Partition function of an Ising spin glass on a 3×4 cylinder

Spins σ = ±1 on sites a to l have H = −ΣJσσ′ over 21 bonds.
J = 1: ae, ai, cd, cg, ck, dh, ef, fg, fj, gh, gk, ij, jk, kl
J = −1: ab, bc, bf, bj, dl, ei, hl
Bound ln Z at kT = 1.

Bounds are rounded outwards (lower ones down, upper ones up), and the gaps between them come from the printed numbers.

As a trial state, keep only the tree ab, bc, bf, bj, cg, ck, dh, dl, ef, gh, ij. Correlations multiply along it, with t = tanh(1) = 0.7616, so the other bonds' J⟨σσ⟩ are: ae via bf, t³; ai via bj, t³; cd via gh, t³; ei via fbj, −t⁴; fg via bc, t³; fj via b, t²; gk via c, t²; hl via d, t²; jk via bc, t³; kl via cghd, −t⁵. Gibbs–Bogoliubov adds (3t² + 5t³ − t⁴ − t⁵)/T to 12 ln 2 + 11 ln cosh(1), so ln Z ≥ 16.445. Retuning the tree's correlations gives 18.160, with bf moving most, to −0.996.

If a random tree contains each bond with probability ρ, then H is the mean of tree models with couplings J/ρ, and convexity bounds ln Z from above. With the two trees
ai, bc, bj, cd, cg, dh, ef, ei, fg, jk, kl
ab, ae, bf, ck, dl, fj, gh, gk, hl, ij, jk
equally likely, ln Z ≤ 12 ln 2 + 10 ln cosh(2) + ln cosh(1) ≤ 22.002. Over all 39,675 spanning trees, ρ is the effective resistance: 152/345 on bf, bj, cg, ck, fj, gk; 182/345 on ae, ai, dh, dl, ei, hl; 13/23 on bc, fg, jk; 67/115 on ab, cd, ef, gh, ij, kl. That gives 21.952.

Any n sites can hold Σρ ≤ n − 1, and within that limit the best ρ evens out |J|/ρ. The densest part is the whole graph, with Σ|J| = 21 for eleven tree bonds. So ln Z ≤ 12 ln 2 + 11 ln cosh(21/11) ≤ 21.933, whatever the signs.

Splitting Z by the relative signs of some spins merges them into one, which feels the sum of their fields. Each line bounds one branch's ln Z with its own best ρ, after any constant ΣJσσ′/T among the merged spins.
c = l: field −b + g − h + 2k; 11 ln 2 + 9 ln cosh(2) + ln cosh(1) ≤ 19.9835
c = −l: field −b + 2d + g + h; 11 ln 2 + 3 ln cosh(2) + 7 ln cosh(13/7) ≤ 19.9162
c = l = h: field −b + d + 2g + 2k; −1 + 10 ln 2 + 2 ln cosh(5/2) + 6 ln cosh(2) + ln cosh(1) ≤ 17.94241
c = l = −h: field −b − d + 2k; 1 + 10 ln 2 + ln cosh(2) + 7 ln cosh(13/7) + ln cosh(1) ≤ 18.00679
c = −l = h: field −b + 3d + 2g; 1 + 10 ln 2 + ln cosh(3) + ln cosh(2) + 7 ln cosh(13/7) ≤ 19.88234
c = −l = −h: field −b + d; −1 + 10 ln 2 + 5 ln cosh(9/5) + 2 ln cosh(3/2) + 2 ln cosh(1) ≤ 14.17897
c = l = h = f: field −2b + d + e + 3g + j + 2k; −1 + 9 ln 2 + 2 ln cosh(3) + 2 ln cosh(5/2) + 3 ln cosh(2) + ln cosh(1) ≤ 17.893
c = l = h = −f: field d − e + g − j + 2k; −1 + 9 ln 2 + 3 ln cosh(2) + 4 ln cosh(7/4) + ln cosh(1) ≤ 13.994
c = l = −h = f: field −2b − d + e + g + j + 2k; 1 + 9 ln 2 + 3 ln cosh(7/3) + 4 ln cosh(2) + ln cosh(1) ≤ 17.921
c = l = −h = −f: field −d − e − g − j + 2k; 1 + 9 ln 2 + 3 ln cosh(2) + 4 ln cosh(7/4) + ln cosh(1) ≤ 15.994
c = −l = h = f: field −2b + 3d + e + 3g + j; 1 + 9 ln 2 + 2 ln cosh(3) + 6 ln cosh(2) ≤ 19.807
c = −l = h = −f: field 3d − e + g − j; 1 + 9 ln 2 + ln cosh(3) + 5 ln cosh(8/5) + 2 ln cosh(3/2) ≤ 15.993
c = −l = −h = f: field −2b + d + e + g + j; −1 + 9 ln 2 + 5 ln cosh(2) + 2 ln cosh(3/2) + ln cosh(1) ≤ 14.008
c = −l = −h = −f: field d − e − g − j; −1 + 9 ln 2 + 5 ln cosh(8/5) + 2 ln cosh(3/2) + ln cosh(1) ≤ 12.118
The table sums Z over these branches and those of further splits, giving each its own retuned tree for the lower bound. The spins are picked greedily for the upper bound, in an untimed search. Gaps are relative to ln Z − 12 ln 2, which by enumeration is 9.952.
spins merged | ln Z ≥ | ln Z ≤ | gap | time
cl | 18.215 | 20.644 | 24% | 0.1 s
clh | 18.217 | 20.145 | 19% | 0.2 s
clhf | 18.223 | 20.107 | 19% | 0.3 s
clhfi | 18.265 | 18.841 | 5.8% | 0.5 s
clhfia | 18.265 | 18.312 | 0.47% | 0.9 s
clhfiak | 18.269 | 18.284 | 0.15% | 1 s
clhfiakb | 18.270 | 18.271 | 0.010% | 0.3 s

Of four rings of 3 bonds, aei is frustrated; of nine rings of 4 bonds, cdlk, efji and ghlk are frustrated. Enumeration gives the levels −17 (×2), −15 (×8), −13 (×18), −11 (×42), … and ln Z = 18.270. Bethe's choice ρ = 1 gives 17.427, which the bounds already show to be too low. At other temperatures, without branching, ln Z is bounded as follows.
T | tree ≥ | exact | reweighted ≤
4 | 8.74 | 9.01 | 9.53
2 | 10.78 | 11.18 | 12.72
1/2 | 34.76 | 34.77 | 42.70
1/4 | 68.69 | 68.69 | 84.70